A particle in a convex octagon

The vertices are A(0, 0), B(4, 0), C(9, 3), D(10, 7), E(10, 8), F(3, 10), G(2, 9) and H(0, 3). Bound the lowest eigenvalue λ of the continuum −∇² with hard walls.

Bounds are rounded outwards (lower ones down, upper ones up), and mean energies are rounded up. Gaps and errors come from the printed bounds.

Each side has a linear function d that vanishes on it, and a point's distance from it is d/|∇d|.

side | function | length | value at (5, 5) | length/distance
AB | d₁ = y | 4 | 5 | 4/5
BC | d₂ = 5y + 12 − 3x | √34 | 22 | 17/11
CD | d₃ = y + 33 − 4x | √17 | 18 | 17/18
DE | d₄ = 10 − x | 1 | 5 | 1/5
EF | d₅ = 76 − 2x − 7y | √53 | 31 | 53/31
FG | d₆ = x + 7 − y | √2 | 7 | 2/7
GH | d₇ = 3x + 3 − y | 2√10 | 13 | 20/13
HA | d₈ = x | 3 | 5 | 3/5

The area is S = 72, the perimeter P = 32.973, and the last column adds up to Q = 7.6238. As 23d₂ + 12d₅ + 31d₇ = 1281, the inradius is R ≤ 1281/(23√34 + 12√53 + 31√10) ≤ 4.010. With j = 2.4048255… the first zero of J₀, the classical inequalities for convex regions give:

name | inequality | bound
Hersch | λ ≥ (π/2R)² | 0.1534
Makai | λ ≥ (πP/4S)² | 0.1293
Faber–Krahn | λ ≥ πj²/S | 0.2523
Pólya–Szegő | λ ≤ j²Q/2S | 0.3062
Pólya | λ ≤ (πP/2S)² | 0.5175

Next, |∇ψ|² = (1/10)(∂xψ + 3∂yψ)² + (1/10)(3∂xψ − ∂yψ)². The longest chords in these directions are (76/23)×(1, 3) (between A and (76/23, 228/23)) and (27/10)×(3, −1) (between C and (9/10, 57/10)). On a chord t×v, the squared derivative along v costs at least π²/t², so λ ≥ π²(529/57760 + 10/729) ≥ 0.2257.

Barta's bound is the infimum of −∇²φ/φ for a positive φ. With φ = d₁^0.6 d₂^0.4 d₃^0.6 d₄^0.4 d₅^0.8 d₆^0.4 d₇^0.5 d₈^0.5 that ratio is

0.24/d₁² + 8.16/d₂² + 4.08/d₃² + 0.24/d₄² + 8.48/d₅² + 0.48/d₆² + 2.5/d₇² + 0.25/d₈² − 2.4/(d₁d₂) − 0.72/(d₁d₃) + 6.72/(d₁d₅) + 0.48/(d₁d₆) + 0.6/(d₁d₇) − 8.16/(d₂d₃) − 0.96/(d₂d₄) + 18.56/(d₂d₅) + 2.56/(d₂d₆) + 5.6/(d₂d₇) + 1.2/(d₂d₈) − 1.92/(d₃d₄) − 0.96/(d₃d₅) + 2.4/(d₃d₆) + 7.8/(d₃d₇) + 2.4/(d₃d₈) − 1.28/(d₄d₅) + 0.32/(d₄d₆) + 1.2/(d₄d₇) + 0.4/(d₄d₈) − 3.2/(d₅d₆) − 0.8/(d₅d₇) + 1.6/(d₅d₈) − 1.6/(d₆d₇) − 0.4/(d₆d₈) − 1.5/(d₇d₈).

Exact Bernstein coefficients on 20 triangles show it to be at least 0.205. At (5.2, 5), where d = (5, 21.4, 17.2, 4.8, 30.6, 7.2, 13.6, 5.2), it is 0.2063. This bound is below Faber–Krahn's.

Crouzeix–Raviart elements prove λ₂ ≥ 0.599, so Temple's bound is mean − variance/(0.599 − mean). The trial states are d₁d₂d₃d₄d₅d₆d₇d₈ times a polynomial. The mean energy and variance below belong to the polynomial that is best for Temple, and Rayleigh's upper bound has its own.

degree | terms | mean | variance | Temple | Rayleigh | gap/Rayleigh | time
0 | 1 | 0.3130 | 0.0670 | 0.0787 | 0.3130 | 75% | 10 ms
1 | 3 | 0.3199 | 0.06496 | 0.0871 | 0.3121 | 72% | 10 ms
2 | 6 | 0.3056 | 0.05156 | 0.1298 | 0.2880 | 55% | 20 ms
4 | 15 | 0.2982 | 0.03857 | 0.1699 | 0.2820 | 40% | 30 ms
6 | 28 | 0.29383 | 0.02812 | 0.2016 | 0.2804 | 28% | 40 ms
8 | 45 | 0.2920 | 0.0225 | 0.2187 | 0.27977 | 22% | 50 ms

Lehmann–Goerisch with 1106 quintic finite-element functions gives 0.2792975 ≤ λ ≤ 0.2792978. Measured from the latter, Temple's error at degree 8 is about 130 times Rayleigh's. At D, with 166.0°, ψ grows as r^1.08, but these polynomials as r².